Temple's inequality by Wick ordering in two dimensions

(a) A particle in two dimensions has H = −∇² + V with V = x⁴/5 + 2x²y² + x² + 4y² (ħ²/2m = 1). E₀ is its lowest energy. Enclose E₀ from the mean and variance of H in a Gaussian.
(b) As in (a), with V = x⁴/4 + 2x²y² + x² + 4y².
(c) As in (a), with V = x⁴/2 + 2x²y² + x² + 4y².

Bounds are rounded outwards (lower ones down, upper ones up), and energy variances are rounded up. Gaps and percentages come from the rounded numbers as printed.

(a) The ground state is unchanged by every reversal of coordinates that keeps V; let E₁ be the next such level. With V₀ = 9x²/4 + 4y²,
  V − V₀ = (1/5)(x² − 25/8)² + 2x²y² − 125/64
V₀'s first such excited state is the one that grows as x² times its Gaussian, at 3/2 + 2 + 3 + 3 = 19/2, so E₁ ≥ 19/2 − 125/64 > 15/2 = ρ. If E₁ ≥ ρ, then (H − E₀)(H − ρ) ≥ 0, so a state of mean energy η < ρ and variance σ² gives Temple's bounds η − σ²/(ρ − η) ≤ E₀ ≤ η.

If a Gaussian φ² gives x the variance α, the Wick powers :x²: = x² − α, :x³: = x³ − 3αx and :x⁴: = x⁴ − 6αx² + 3α² are orthogonal, with ⟨(:xⁿ:)²⟩ = n!αⁿ. Mixed powers are their products. In them, the constant term of Hφ/φ is η and the rest gives σ².

Take φ = e^(−x² − y²), with variances (1/4, 1/4). Then
  Hφ/φ = x⁴/5 + 2x²y² − 3x² + 4
    = (1/5):x⁴: + 2:x²y²: − (11/5):x²: + (1/2):y²: + 273/80
  σ² = (1/5)²(3/32) + 2²(1/64) + (11/5)²(1/8) + (1/2)²(1/8) ≤ 0.703
with 86% of that from :x²:. So η = 273/80 and E₀ ≥ 273/80 − 0.703/(15/2 − 273/80) > 3.240.

Take φ = e^(−3x²/4 − 13y²/12), with variances (1/3, 3/13). Then
  Hφ/φ = x⁴/5 + 2x²y² − 5x²/4 − 25y²/36 + 11/3
    = (1/5):x⁴: + 2:x²y²: − (101/260):x²: − (1/36):y²: + 1291/390
  σ² = (1/5)²(8/27) + 2²(4/169) + (101/260)²(2/9) + (1/36)²(18/169) ≤ 0.141
with 67% of that from :x²y²:. So η = 1291/390 and E₀ ≥ 1291/390 − 0.141/(15/2 − 1291/390) > 3.276.

So 3.276 ≤ E₀ ≤ 3.311, a gap of 1.1% of the zero-point energy. Numerically (uncertified) E₀ ≈ 3.2968. On the same scale the lower bounds 3.240 and 3.276 miss it by 1.7% and 0.63%, and the upper bounds 3.413 and 3.311 by 3.5% and 0.43%.

(b) With V₀ = 9x²/4 + 4y²,
  V − V₀ = (1/4)(x² − 5/2)² + 2x²y² − 25/16
V₀'s first such excited state is the one that grows as x² times its Gaussian, at 3/2 + 2 + 3 + 3 = 19/2, so E₁ ≥ 19/2 − 25/16 > 79/10 = ρ.

Take φ = e^(−x² − y²), with variances (1/4, 1/4). Then
  Hφ/φ = x⁴/4 + 2x²y² − 3x² + 4
    = (1/4):x⁴: + 2:x²y²: − (17/8):x²: + (1/2):y²: + 219/64
  σ² = (1/4)²(3/32) + 2²(1/64) + (17/8)²(1/8) + (1/2)²(1/8) ≤ 0.665
with 85% of that from :x²:. So η = 219/64 and E₀ ≥ 219/64 − 0.665/(79/10 − 219/64) > 3.273.

Take φ = e^(−3x²/4 − 9y²/8), with variances (1/3, 2/9). Then
  Hφ/φ = x⁴/4 + 2x²y² − 5x²/4 − 17y²/16 + 15/4
    = (1/4):x⁴: + 2:x²y²: − (11/36):x²: − (19/48):y²: + 719/216
  σ² = (1/4)²(8/27) + 2²(16/729) + (11/36)²(2/9) + (19/48)²(8/81) ≤ 0.143
with 61% of that from :x²y²:. So η = 719/216 and E₀ ≥ 719/216 − 0.143/(79/10 − 719/216) > 3.297.

So 3.297 ≤ E₀ ≤ 3.329, a gap of 0.97% of the zero-point energy. Numerically (uncertified) E₀ ≈ 3.3160. On the same scale the lower bounds 3.273 and 3.297 miss it by 1.3% and 0.57%, and the upper bounds 3.422 and 3.329 by 3.2% and 0.39%.

(c) With V₀ = 9x²/4 + 4y²,
  V − V₀ = (1/2)(x² − 5/4)² + 2x²y² − 25/32
V₀'s first such excited state is the one that grows as x² times its Gaussian, at 3/2 + 2 + 3 + 3 = 19/2, so E₁ ≥ 19/2 − 25/32 > 87/10 = ρ.

Take φ = e^(−x² − y²), with variances (1/4, 1/4). Then
  Hφ/φ = x⁴/2 + 2x²y² − 3x² + 4
    = (1/2):x⁴: + 2:x²y²: − (7/4):x²: + (1/2):y²: + 111/32
  σ² = (1/2)²(3/32) + 2²(1/64) + (7/4)²(1/8) + (1/2)²(1/8) ≤ 0.5
with 77% of that from :x²:. So η = 111/32 and E₀ ≥ 111/32 − 0.5/(87/10 − 111/32) = 90347/26784 > 3.3731.

Take φ = e^(−5x²/6 − 13y²/12), with variances (3/10, 3/13). Then
  Hφ/φ = x⁴/2 + 2x²y² − 16x²/9 − 25y²/36 + 23/6
    = (1/2):x⁴: + 2:x²y²: − (487/1170):x²: − (17/180):y²: + 26623/7800
  σ² = (1/2)²(243/1250) + 2²(81/4225) + (487/1170)²(9/50) + (17/180)²(18/169) ≤ 0.158
with 49% of that from :x²y²:. So η = 26623/7800 and E₀ ≥ 26623/7800 − 0.158/(87/10 − 26623/7800) > 3.3833.

So 3.3833 ≤ E₀ ≤ 3.4133, a gap of 0.88% of the zero-point energy. Numerically (uncertified) E₀ ≈ 3.39975. On the same scale the lower bounds 3.3731 and 3.3833 miss it by 0.78% and 0.48%, and the upper bounds 3.4688 and 3.4133 by 2.0% and 0.40%.